The one-dimensional soft-Coulomb model of O⁵⁺

Three electrons on a continuous line repel by w(r) = 1/√(r² + 0.5625), in atomic units. A nucleus of charge 8 attracts each with v(x) = −8/√(x² + 0.5625). E is the lowest doublet, and E′ the second doublet.

Bounds, including those on v and orbital energies, are rounded outwards (lower ones down, upper ones up). Gaps come from the printed numbers.

Cutting the line at ±6 with Neumann conditions can only lower E, and v ≥ −1.324 outside. With one, two or three electrons out there, their repulsion dropped and the rest bounded as below, the energy is at least −16.640 − 1.324 = −17.964, −8.879 − 2 × 1.324 = −11.527 or −3 × 1.324 = −3.972. So a lower bound for |x| < 6 holds on the whole line, up to −17.964.

At the nucleus, v(0) = −32/3. Inside the cuts, orbitals 1 to 6 have energies of at least −8.879, −6.011, −4.248, −3.120, −2.372, −1.866. Dropping w gives E ≥ −2 × 8.879 − 6.011 = −23.769.

A preliminary trial state gives E ≤ −20.91. Bazley's inequality w ≥ P[P(w + c)⁻¹P]⁻¹P − c holds for any projection P and shift c > 0. If P keeps the orbital products with energy under the cutoff −20.91 + 3c, all others stay at or above −20.91, and a finite matrix gives the bound. Projected singly, the pairs in the orbitals (1,1,2), even or odd under exchange, would trade means for harmonic means:
pair | number | ⟨w⟩ | 1/⟨1/(w + 0.3)⟩ − 0.3
(1,1) even | 1 | 1.124 | 1.091
(1,2) odd | 1.5 | 0.946 − 0.113 ≈ 0.833 | 0.792
(1,2) even | 0.5 | 0.946 + 0.113 ≈ 1.059 | 1.010
First order is about −23.769 + 1.124 + 1.5 × 0.833 + 0.5 × 1.059 ≈ −20.866. The cutoff −20.01 keeps five doublets and gives −20.977. The best trial state's main configurations in the first eight orbitals have these uncertified weights.
orbitals | energy | in that matrix's lowest state | in the best trial state
(1,1,2) | −2 × 8.879 − 6.011 = −23.769 | 0.9928 | 0.9863
(1,1,4) | −2 × 8.879 − 3.120 = −20.878 | 0.0072 | 0.0084
(1,2,3) | −8.879 − 6.011 − 4.248 = −19.138 | left out | 0.0041
(1,1,6) | −2 × 8.879 − 1.866 = −19.624 | left out | 0.0005
all others | – | under 0.0005 | 0.0007

Rayleigh–Ritz with walls at ±6 gives upper bounds, and gaps are relative to w's effect, 2.86.
c | cutoff | Neumann states | lower | upper | gap | time
0.3 | −20.01 | 5 | −20.977 | −20.887 | 3.1% | 30 ms
1 | −17.91 | 14 | −20.925 | −20.907 | 0.63% | 40 ms
2 | −14.91 | 40 | −20.9157 | −20.9107 | 0.17% | 40 ms
3 | −11.91 | 105 | −20.9132 | −20.9114 | 0.063% | 50 ms
5 | −5.91 | 458 | −20.91199 | −20.91168 | 0.011% | 0.15 s
7 | 0.09 | 1201 | −20.911815 | −20.911734 | 0.0028% | 0.76 s
So −20.911815 ≤ E ≤ −20.911734. Removing electrons in turn (the least spin is lowest, by Lieb–Mattis) leaves O⁶⁺ in [−16.63960, −16.63959], costing 4.272134 to 4.272225, then O⁷⁺ in [−8.87840, −8.87839], costing 7.76119 to 7.76121.

The same method encloses the other state.
state | bound without w (inside the cuts) | main orbitals and weight | lower | upper | minus E
second doublet | −22.006 | (1,1,3), 96% | −19.477140 | −19.477077 | [1.434594, 1.434738]

Heavier nuclei give:
nuclear charge | E | E′ − E
9 | [−24.23431, −24.23394] | [1.65500, 1.65565]
10 | [−27.59538, −27.59497] | [1.86694, 1.86767]
12 | [−34.41085, −34.41071] | [2.26870, 2.26895]